16 free fermions in a nonomino

· A B C D
· E F G ·
H I · · ·

A to I are unit squares. Spinless fermions fill the lowest 16 levels λₙ of the continuum −∇² in their union, which has hard walls. Bound each level and the total energy. How evenly do they spread?

Bounds are rounded outwards (lower ones down, upper ones up). Gaps and percentages come from the printed bounds.

With area 9, the Li–Yau bound on the sum is 2π×16²/9 ≥ 178.7. Cutting the region into rectangles, and freeing each side that isn't entirely wall, lowers every level. A rectangle's levels are π² times the sum of (half-waves/length)² along x and y:

piece | size | hard on | levels/π²
AE | 1×2 | left, top | (1/2)² + (1/4)² = 5/16; (1/2)² + (3/4)² = 13/16; (1/2)² + (5/4)² = 29/16; (3/2)² + (1/4)² = 37/16; too high: (3/2)² + (3/4)² = 45/16
BCFG | 2×2 | bottom, top | 0 + (1/2)² = 1/4; (1/2)² + (1/2)² = 1/2; 0 + 1 = 1; (1/2)² + 1 = 5/4; 1 + (1/2)² = 5/4; 1 + 1 = 2; 0 + (3/2)² = 9/4; (1/2)² + (3/2)² = 5/2; (3/2)² + (1/2)² = 5/2; too high: 1 + (3/2)² = 13/4
D | 1×1 | right, bottom, top | (1/2)² + 1 = 5/4; too high: (3/2)² + 1 = 13/4
HI | 2×1 | left, right, bottom | (1/2)² + (1/2)² = 1/2; 1 + (1/2)² = 5/4; (1/2)² + (3/2)² = 5/2; (3/2)² + (1/2)² = 5/2; too high: 1 + (3/2)² = 13/4

Hard partitions raise every level:

piece | size | levels/π²
ABCEFG | 3×2 | (1/3)² + (1/2)² = 13/36; (2/3)² + (1/2)² = 25/36; (1/3)² + 1 = 10/9; 1 + (1/2)² = 5/4; (2/3)² + 1 = 13/9; 1 + 1 = 2; (4/3)² + (1/2)² = 73/36; (1/3)² + (3/2)² = 85/36; (2/3)² + (3/2)² = 97/36; (4/3)² + 1 = 25/9; (5/3)² + (1/2)² = 109/36; 1 + (3/2)² = 13/4; too high: (5/3)² + 1 = 34/9
D | 1×1 | 1 + 1 = 2; too high: 1 + 2² = 5
HI | 2×1 | (1/2)² + 1 = 5/4; 1 + 1 = 2; (3/2)² + 1 = 13/4; too high: (1/2)² + 2² = 17/4

Crouzeix–Raviart levels μₙ on triangles of diameter at most h give 1/λₙ ≤ 1/μₙ + (0.1893h)² (Liu). This proves λ₁₈ ≥ 34.1, which lets the Lehmann–Goerisch method turn 17 piecewise polynomial Ritz functions into lower bounds. Level by level, there are four lower bounds and two upper ones:

n | ≥ cut | ≥ enclosing 5×3 box | ≥ Liu | ≥ Lehmann | ≤ Ritz | ≤ partitioned
1 | 2.46 | 1.49 | 3.40 | 3.41923 | 3.41924 | 3.57
2 | 3.08 | 2.67 | 6.23 | 6.26684 | 6.26686 | 6.86
3 | 4.93 | 4.64 | 9.11 | 9.20991 | 9.20996 | 10.97
4 | 4.93 | 4.78 | 10.44 | 10.50586 | 10.50588 | 12.34
5 | 8.01 | 5.96 | 11.42 | 11.49806 | 11.49809 | 12.34
6 | 9.86 | 7.41 | 13.32 | 13.40615 | 13.40616 | 14.26
7 | 12.33 | 7.93 | 14.55 | 14.65071 | 14.65074 | 19.74
8 | 12.33 | 10.26 | 17.17 | 17.29178 | 17.29181 | 19.74
9 | 12.33 | 10.70 | 19.60 | 19.73920 | 19.73921 | 19.74
10 | 12.33 | 10.96 | 19.65 | 19.83787 | 19.83791 | 20.02
11 | 17.88 | 11.44 | 22.23 | 22.48070 | 22.48078 | 23.31
12 | 19.73 | 13.42 | 24.50 | 24.76346 | 24.76363 | 26.60
13 | 22.20 | 14.25 | 25.19 | 25.45879 | 25.45905 | 27.42
14 | 22.82 | 15.30 | 28.27 | 28.65106 | 28.65170 | 29.89
15 | 24.67 | 16.18 | 29.03 | 29.36880 | 29.36964 | 32.08
16 | 24.67 | 17.94 | 30.56 | 31.02824 | 31.03006 | 32.08

Below, bracketing sums the cut and partitioned columns, and the finer Liu row and the last row sum theirs. The other rows are separate runs. Rows with a polynomial degree use Lehmann–Goerisch and Ritz, on meshes that are plain or graded towards the re-entrant corners. Liu's totals are compared with the last upper bound.

method | size | total ≥ | total ≤ | gap/upper | time
bracketing | 4 and 3 pieces | 214 | 311 | 31% | –
Liu, h = 0.35 | 400 edges | 250.6 | – | 13% | 50 ms
Liu, h = 0.088 | 6784 edges | 284.6 | – | 1.0% | 0.6 s
degree 2 | 113 functions | no bound, as Ritz value 17 is 34.65 | 302.1 | – | 7 ms
degree 3 | 277 functions | 282.3 | 288.6 | 2.2% | 20 ms
degree 3, graded | 583 functions | 285.1 | 288.1 | 1.0% | 40 ms
degree 5, graded | 2561 functions | 287.5766 | 287.5808 | 0.0015% | 0.1 s

A uniform gas would have 1.78 particles per unit area. The trial determinant has these densities, uncertified:

   · 1.68 2.14 2.03 1.17
   · 1.98 2.06 1.74    ·
1.39 1.81    ·    ·    ·